A sum of squares for the transverse-field Ising model on the complete bipartite graph of 3 + 4 sites

Each site has a spin ½ with Pauli matrices X, Y, Z, and a string is a product of these. Enclose the lowest eigenvalue E₀ of
  (a) H = −Z₁Z₄ − Z₁Z₅ − Z₁Z₆ − Z₁Z₇ − Z₂Z₄ − Z₂Z₅ − Z₂Z₆ − Z₂Z₇ − Z₃Z₄ − Z₃Z₅ − Z₃Z₆ − Z₃Z₇ − 4X₁ − 4X₂ − 4X₃ − 4X₄ − 4X₅ − 4X₆ − 4X₇
  (b) H = 3Z₁Z₄ + 3Z₁Z₅ + 2Z₁Z₆ + 2Z₁Z₇ + 3Z₂Z₄ + 3Z₂Z₅ + 3Z₂Z₆ + 3Z₂Z₇ + 2Z₃Z₄ + 2Z₃Z₅ + 3Z₃Z₆ + 3Z₃Z₇ − 5X₁ − X₂ − 5X₃ − 5X₄ − 5X₅ − 5X₆ − 5X₇

Bounds are rounded outwards (lower ones down, upper ones up). Unless stated otherwise, percentages come from the rounded numbers as printed.

(a) Giving each term its own lowest eigenvalue, E₀ ≥ −40. The aim is to write the energy as a constant plus squares A†A, whose means cannot be negative. H is unchanged by the site permutations (4 5 6 7), (1 2), (1 3) and (4 5). Average the ground state over the group that these generate, and write ≃ between operators that then have equal means. Then H ≃ −12Z₁Z₄ − 12X₁ − 16X₄. In A†A, two strings with real coefficients leave a cross term only if they commute, and a relative factor i reverses that. Take
  A₁ = 9 − 2Z₁Z₅ − 2Z₂Z₅ − 2Z₃Z₅ − 9X₅ − Z₅Z₇
    A₁² = 175 − 36Z₁Z₅ − 36Z₂Z₅ − 36Z₃Z₅ − 162X₅ − 18Z₅Z₇ + 8Z₁Z₂ + 8Z₁Z₃ + 4Z₁Z₇ + 8Z₂Z₃ + 4Z₂Z₇ + 4Z₃Z₇ ≃ 175 − 96Z₁Z₄ − 162X₄ − 18Z₄Z₅ + 24Z₁Z₂
  A₂ = 8Z₁ − Z₄ − Z₅ − Z₆ − Z₇ − Z₃ − 7iY₁
    A₂†A₂ = 118 − 16Z₁Z₄ − 16Z₁Z₅ − 16Z₁Z₆ − 16Z₁Z₇ − 16Z₁Z₃ − 112X₁ + 2Z₄Z₅ + 2Z₄Z₆ + 2Z₄Z₇ + 2Z₃Z₄ + 2Z₅Z₆ + 2Z₅Z₇ + 2Z₃Z₅ + 2Z₆Z₇ + 2Z₃Z₆ + 2Z₃Z₇ ≃ 118 − 56Z₁Z₄ − 16Z₁Z₂ − 112X₁ + 12Z₄Z₅
Let W = 2A₁² + 3A₂†A₂, and compare it with the energy term by term:
operator | coefficient in W | in 30H
Z₁Z₄ | 2·(−96) + 3·(−56) = −360 | −360
X₁ | 3·(−112) = −336 | −360
X₄ | 2·(−162) = −324 | −480
Z₄Z₅ | 2·(−18) + 3·12 = 0 | 0
Z₁Z₂ | 2·24 + 3·(−16) = 0 | 0
1 | 2·175 + 3·118 = 704 | 0
So 30H ≃ W − 704 − 24X₁ − 156X₄. As ⟨W⟩ ≥ 0 and no string's mean exceeds 1 in size, E₀ ≥ (−704 − 24 − 156)/30 = −442/15 ≥ −29.4667.

For an upper bound, take these blocks side by side (unnormalized, with Z = 1 on ↑):
  5|↑↑↑⟩ + 4|↑↑↓⟩ + 4|↑↓↑⟩ + 4|↑↓↓⟩ + 4|↓↑↑⟩ + 4|↓↑↓⟩ + 4|↓↓↑⟩ + 5|↓↓↓⟩ on sites 1, 3 and 6, with ⟨X₁⟩ = ⟨X₃⟩ = ⟨X₆⟩ = 72/73, ⟨Z₁⟩ = ⟨Z₃⟩ = ⟨Z₆⟩ = 0, ⟨Z₁Z₆⟩ = ⟨Z₃Z₆⟩ = 9/73
  5|↑↑↑⟩ + 4|↑↑↓⟩ + 4|↑↓↑⟩ + 4|↑↓↓⟩ + 4|↓↑↑⟩ + 4|↓↑↓⟩ + 4|↓↓↑⟩ + 5|↓↓↓⟩ on sites 2, 4 and 7, with ⟨X₂⟩ = ⟨X₄⟩ = ⟨X₇⟩ = 72/73, ⟨Z₂⟩ = ⟨Z₄⟩ = ⟨Z₇⟩ = 0, ⟨Z₂Z₄⟩ = ⟨Z₂Z₇⟩ = 9/73
  |↑⟩ + |↓⟩ on site 5, with ⟨X₅⟩ = 1, ⟨Z₅⟩ = 0
A term's mean is the product of its parts' means in the blocks. This gives ⟨H⟩ = −9/73 − 9/73 − 9/73 − 9/73 − 4·(72/73) − 4·(72/73) − 4·(72/73) − 4·(72/73) − 4 − 4·(72/73) − 4·(72/73) = −2056/73 ≤ −28.1643.

Hence −29.4667 ≤ E₀ ≤ −28.1643, a gap of 4.6% of the trial energy's depth below the spectrum's mean (at 0). Numerically (uncertified) E₀ ≈ −28.8616, so the upper bound has 54% of the slack. Of the unrounded lower bound's slack in the ground state, in shares rounded to add up, the squares in turn hold 45%, 19%, and the leftover terms 36%.

(b) Term by term, E₀ ≥ −63. H is unchanged by the site permutations (1 3)(4 6 5 7) and (4 5). Average the ground state over the group that these generate, and write ≃ between operators that then have equal means. Then H ≃ 12Z₁Z₄ + 8Z₁Z₆ + 12Z₂Z₄ − 10X₁ − X₂ − 20X₄. Take
  A₁ = 3 + 9Z₁Z₅ − X₁ − 5iZ₁Y₅ + 3Z₁Z₂ + Z₁Z₃
    A₁†A₁ = 126 + 54Z₁Z₅ − 6X₁ + 18Z₁Z₂ + 6Z₁Z₃ − 90X₅ + 54Z₂Z₅ + 18Z₃Z₅ + 10Y₁Y₅ + 6Z₂Z₃ ≃ 126 + 54Z₁Z₄ − 6X₁ + 24Z₁Z₂ + 6Z₁Z₃ − 90X₄ + 54Z₂Z₄ + 18Z₁Z₆ + 10Y₁Y₄
  A₂ = 11 + 3Z₃Z₅ − 7X₃ − 2iZ₂Y₇ + 3iZ₃Y₇ − Z₁Z₃ − 4Z₂Z₃
    A₂†A₂ = 209 + 66Z₃Z₅ − 154X₃ − 22Z₁Z₃ − 100Z₂Z₃ − 6Z₁Z₅ − 24Z₂Z₅ − 42Y₃Y₇ + 8Z₁Z₂ ≃ 209 + 66Z₁Z₆ − 154X₁ − 22Z₁Z₃ − 92Z₁Z₂ − 6Z₁Z₄ − 24Z₂Z₄ − 42Y₁Y₄
  A₃ = 3Z₄ + 4Z₂ − 2iY₂
    A₃†A₃ = 29 + 24Z₂Z₄ − 16X₂
Let W = 4A₁†A₁ + A₂†A₂ + A₃†A₃:
operator | in W | in 18H
Z₁Z₄ | 4·54 − 6 = 210 | 216
Z₁Z₆ | 4·18 + 66 = 138 | 144
Z₂Z₄ | 4·54 − 24 + 24 = 216 | 216
X₁ | 4·(−6) − 154 = −178 | −180
X₂ | −16 | −18
X₄ | 4·(−90) = −360 | −360
Z₁Z₂ | 4·24 − 92 = 4 | 0
Z₁Z₃ | 4·6 − 22 = 2 | 0
Y₁Y₄ | 4·10 − 42 = −2 | 0
1 | 4·126 + 209 + 29 = 742 | 0
So 18H ≃ W − 742 + 6Z₁Z₄ + 6Z₁Z₆ − 2X₁ − 2X₂ − 4Z₁Z₂ − 2Z₁Z₃ + 2Y₁Y₄. Thus E₀ ≥ (−742 − 6 − 6 − 2 − 2 − 4 − 2 − 2)/18 = −383/9 ≥ −42.5556.

For an upper bound, take these blocks side by side:
  2|↑↑⟩ + |↑↓⟩ + 7|↓↑⟩ + 2|↓↓⟩ on sites 1 and 5, with ⟨X₁⟩ = ⟨X₅⟩ = 16/29, ⟨Z₁⟩ = −24/29, ⟨Z₅⟩ = 24/29, ⟨Z₁Z₅⟩ = −21/29
  3|↓↑⟩ + |↓↓⟩ on sites 2 and 4, with ⟨X₂⟩ = 0, ⟨Z₂⟩ = −1, ⟨X₄⟩ = 3/5, ⟨Z₄⟩ = 4/5, ⟨Z₂Z₄⟩ = −4/5
  2|↑↑⟩ + |↑↓⟩ + 7|↓↑⟩ + 2|↓↓⟩ on sites 3 and 6, with ⟨X₃⟩ = ⟨X₆⟩ = 16/29, ⟨Z₃⟩ = −24/29, ⟨Z₆⟩ = 24/29, ⟨Z₃Z₆⟩ = −21/29
  3|↑⟩ + |↓⟩ on site 7, with ⟨X₇⟩ = 3/5, ⟨Z₇⟩ = 4/5
This gives ⟨H⟩ = 3·(−24/29)·(4/5) + 3·(−21/29) + 2·(−24/29)·(24/29) + 2·(−24/29)·(4/5) + 3·(−4/5) + 3·(−1)·(24/29) + 3·(−1)·(24/29) + 3·(−1)·(4/5) + 2·(−24/29)·(4/5) + 2·(−24/29)·(24/29) + 3·(−21/29) + 3·(−24/29)·(4/5) − 5·(16/29) − 5·(16/29) − 5·(3/5) − 5·(16/29) − 5·(16/29) − 5·(3/5) ≤ −40.5051.

Hence −42.5556 ≤ E₀ ≤ −40.5051, a gap of 5.1% of the trial energy's depth below the spectrum's mean (at 0). Numerically E₀ ≈ −40.8438, so the lower bound has 83% of the slack. The squares hold 19%, 27%, 22%, and the leftover terms 32%.